Casimir inequalities for a spin-(½, ½, 2, 1) Heisenberg strip with four sites, two triangles and one pendant spin per cell

Each cell n ∈ ℤ has spins aₙ, bₙ, cₙ and dₙ of lengths ½, ½, 2 and 1 (ħ = 1), and

H = Σₙ [aₙ·bₙ + bₙ·aₙ₊₁ + aₙ·cₙ + cₙ·aₙ₊₁ + bₙ·cₙ + cₙ·dₙ].

Bound the ground-state energy per cell, e, in exact rationals by adding angular momenta.

Bounds and percentage ranges are rounded outwards (lower ends down, upper ends up). The gap and percentages come from the printed bounds.

Averaged over n, let x = ⟨aₙ·bₙ + bₙ·aₙ₊₁⟩/2, y = ⟨aₙ·cₙ + cₙ·aₙ₊₁⟩/2, z = ⟨bₙ·cₙ⟩ and u = ⟨cₙ·dₙ⟩, so that e = 2x + 2y + z + u. A block here is two groups of spins, with one coupling inside each and one between them. The pairs in a group of total length A add up to [A(A + 1) − Σs(s + 1)]/2, and groups of lengths A ≥ B have a scalar product in [−B(A + 1), AB]. A block's lowest level, averaged over its images under the lattice's symmetries, is a linear inequality on the means, and a linear program combines these.

Single bonds give x ≥ −3/4, y ≥ −3/2, z ≥ −3/2 and u ≥ −3, so e ≥ −3/2 − 3 − 3/2 − 3 = −9.

Blocks of three spins:
- With a₁ + c₁ of length 3/2 or 5/2, 5 b₁·(a₁ + c₁) + a₁·c₁ is at least −25/4 − 3/2 = −31/4 or −35/4 + 1 = −31/4, so 5x + y + 5z ≥ −31/4 (the last optimum had −51/4).
- With a₁ + b₁ of length 0 or 1, c₁·(a₁ + b₁) + 3 a₁·b₁ is at least 0 − 9/4 = −9/4 or −3 + 3/4 = −9/4, so 3x + y + z ≥ −9/4 (was −21/4).
- a₂·(c₁ + c₂) ≥ −½×(4 + 1), so y ≥ −5/4 (was −3/2).
Then e = (1/10)(5x + y + 5z) + (1/2)(3x + y + z) + (7/5)y + u ≥ −31/40 − 9/8 − 7/4 − 3 = −133/20 = −6.65. An optimal point is x = 3/20, y = −5/4, z = −29/20, u = −3. Such blocks of four, five or six gain nothing in x, y, z and u alone.

Bring in the uncoupled p = ⟨bₙ·dₙ⟩, which must cancel in the end:
- With b₁ + c₁ of length 3/2 or 5/2, (b₁ + c₁)·(a₁ + d₁ + a₂) + b₁·c₁ is at least −9/2 − 3/2 = −6 or −7 + 1 = −6, so 2x + 2y + z + u + p ≥ −6.
- b₁·d₁ ≤ ½×1, so p ≤ 1/2.
Then e = (2x + 2y + z + u + p) − p ≥ −6 − 1/2 = −13/2 = −6.5. An optimal point is x = 3/28, y = −8/7, z = −10/7, u = −3, p = 1/2.

All two-group blocks of up to six among seven consecutive spins (ordered a₁, b₁, c₁, d₁, a₂, …), with 17 unknowns, stay at −13/2. The uncoupled p was picked with hindsight, by trying subsets of the means in this program's certificate.

From above, take products of blocks in which two groups at full length are coupled to their least total spin. The projection theorem gives the moments, and a bond between blocks has their product. Periods of 1 and 2 cells were searched.
- Single spins, repeated every cell: point a₁, b₁, d₁ up and c₁ down. Then x = 1/4, y = −1, z = −1 and u = −2, so e ≤ −9/2 = −4.5.
- Pairs, repeated every cell: couple c₁ with b₁ to total spin 3/2, pointing down, so that ⟨b₁·c₁⟩ = −3/2, ⟨cᶻ₁⟩ = −9/5 and ⟨bᶻ₁⟩ = 3/10; point a₁, d₁ up. Then x = 3/20, y = −9/10, z = −3/2 and u = −9/5, so e ≤ −24/5 = −4.8.
- Up to five spins, repeated every cell: couple a₁ + b₁ + d₁ (spin 2) with c₁ to a singlet, so that, for example, ⟨a₁·c₁⟩ = −3/2 and ⟨c₁·d₁⟩ = −3. Then x = (1/4 + 0)/2 = 1/8, y = (−3/2 + 0)/2 = −3/4, z = −3/2 and u = −3, so e ≤ −23/4 = −5.75.

Numerically, weighted clusters of 9 spins certify e ≥ −6.294 (0.2 s for the best cluster tried), and a matrix-product state of bond dimension 32 certifies e ≤ −6.166 (0.9 s). The gap between the rational bounds −13/2 and −23/4 is 0.750, about 12% of |e| ≈ 6.166. By the numerical bounds, the rational lower bound's own error is 27 to 45% of that gap.

The matrix-product state has x = 0.1964, y = −1.0849, z = −1.4876, u = −2.9020 and p = 0.4955 (uncertified). Its excess over −13/2, which includes its own error, is the sum of each inequality's slack times its multiplier:

inequality | slack | multiplier | product
2x + 2y + z + u + p ≥ −6 | 0.3289 | 1 | 0.3289
p ≤ 1/2 | 0.0045 | 1 | 0.0045

These products, from the rounded means, add up to 0.3334.